Stretching zero-point energy of AgOH

Consider the 2 bonds of AgOH, leaving out all other motion: 1 is Ag–O (2.021 Å, a = 1.65 Å⁻¹); 2 is O–H (0.963 Å, a = 2.32 Å⁻¹). With Δrᵢ a bond's extension and aᵢ its Morse parameter, let xᵢ = aᵢΔrᵢ ∈ ℝ, pᵢ = −i∂/∂xᵢ and yᵢ = 1 − exp(−xᵢ). Wilson's kinetic matrix and B3LYP/def2-TZVPP force constants, rounded and without couplings under 0.4%, give symmetric matrices g and f. In cm⁻¹, H = p·gp + y·fy, with

p·gp = 3.3p₁² + 95.7p₂² − 2.4p₁p₂,
y·fy = 19800y₁² + 38400y₂².

Bound its lowest eigenvalue E. All claims are about this model, not about experiment.

Bounds, including any figure marked "at least" or "at most", are rounded outwards (lower ones down, upper ones up); within lower bounds, ε and d·η/2 are rounded up, and the bonds' energies down, while the full N is shrunk slightly. The percentages below come from the printed numbers.

Uncoupled, each bond would be a Morse oscillator with energy √(gᵢᵢfᵢᵢ) − gᵢᵢ/4, in all 254.7919 + 1893.0727 = 2147.8646. Since |2gᵢⱼpᵢpⱼ| ≤ ε(gᵢᵢpᵢ² + gⱼⱼpⱼ²) for ε = |gᵢⱼ|/√(gᵢᵢgⱼⱼ), and likewise for f, paying for the cross terms leaves the shares (0.932, 0.932) of the gᵢᵢ and (1, 1) of the fᵢᵢ. So E ≥ 246 + 1828.37 = 2074.37, and with one quantum in bond 1 the next level is at least 2561.76.

Completing a square with any vector field F(x) gives p·gp ≥ div F − F·g⁻¹F. Take F = N(y − η) for a matrix N with diagonal d, so that div F = Σdᵢ(1 − yᵢ), and put η = f⁻¹d/2. What remains is a quadratic form, and

E ≥ tr N − d·η/2 whenever f − Nᵀg⁻¹N ⪰ 0.

For N = diag(231.9, 1892.1) that matrix has the pivots 3430, 1.57, and E ≥ 2124 − 23.99. The choice N = √(gf) makes the matrix vanish. Its trace is half the sum of the harmonic frequencies 510.0, 3834.2, which before their rounding is at least 2172.0997. It has d = (255.16, 1916.94) and η = (0.00644, 0.0250), whose unrounded values give d·η/2 ≤ 24.7456. A rounded version that passes the test exactly is N = [255.16, −21.21; −10.94, 1916.93], which gives 2147.344.

From above, take the product of exp(−bᵢ(1 − mᵢ)xᵢ + bᵢyᵢ), with b = (77.46, 20.03) and means ⟨y⟩ = m = (0.00645, 0.025). Its energy is 1061.459 (kinetic) + 1061.582 (variances) + 24.824 (m·fm). Ritz's method multiplies it by polynomials in y. Each distance below is to the best opposite bound, 2147.355204 or 2147.355224, relative to the anharmonic correction 24.7456.

method | bound | distance | time
N diagonal | ≥ 2100.01 | 191% | 30 ms
N full (4 entries) | ≥ 2147.3541 | 0.0045% | 3 ms
degree 0 (1 function) | ≤ 2147.87 | 2.1% | 10 ms
degree 2 (6 functions) | ≤ 2147.366 | 0.044% | 10 ms
degree 4 (15 functions) | ≤ 2147.355261 | 0.00023% | 10 ms
degree 6 (28 functions) | ≤ 2147.355224 | 8.1×10⁻⁵% | 10 ms

Temple's inequality, with the variance 0.007910 at degree 6 and the next level's bound 2561.76, gives E ≥ 2147.355204. That beats the full N. So 2147.355204 ≤ E ≤ 2147.355224 for AgOH, and the uncoupled value is too high by at least 0.50.

Relative to the diagonal, bonds 1 and 2 are coupled by −0.068 in g and 0 in f, and their y's have correlation −0.022 in the Ritz state. Ignoring it costs at most 48 from below (N diagonal) and at most 0.52 from above (a product).

For other masses, recalculate the full N, and the Ritz value at degree 6 with b and m adapted to the new g. A deuteron on bond 2 makes g₂₂ = 50.72 and 1636.7695 ≤ E ≤ 1636.7716.

Gaps and ratios use the printed bounds unless stated. Intermediate decimals and uncertified values are each rounded from full precision. The final lower bound is from Temple's inequality. The rounded N that is printed proves less.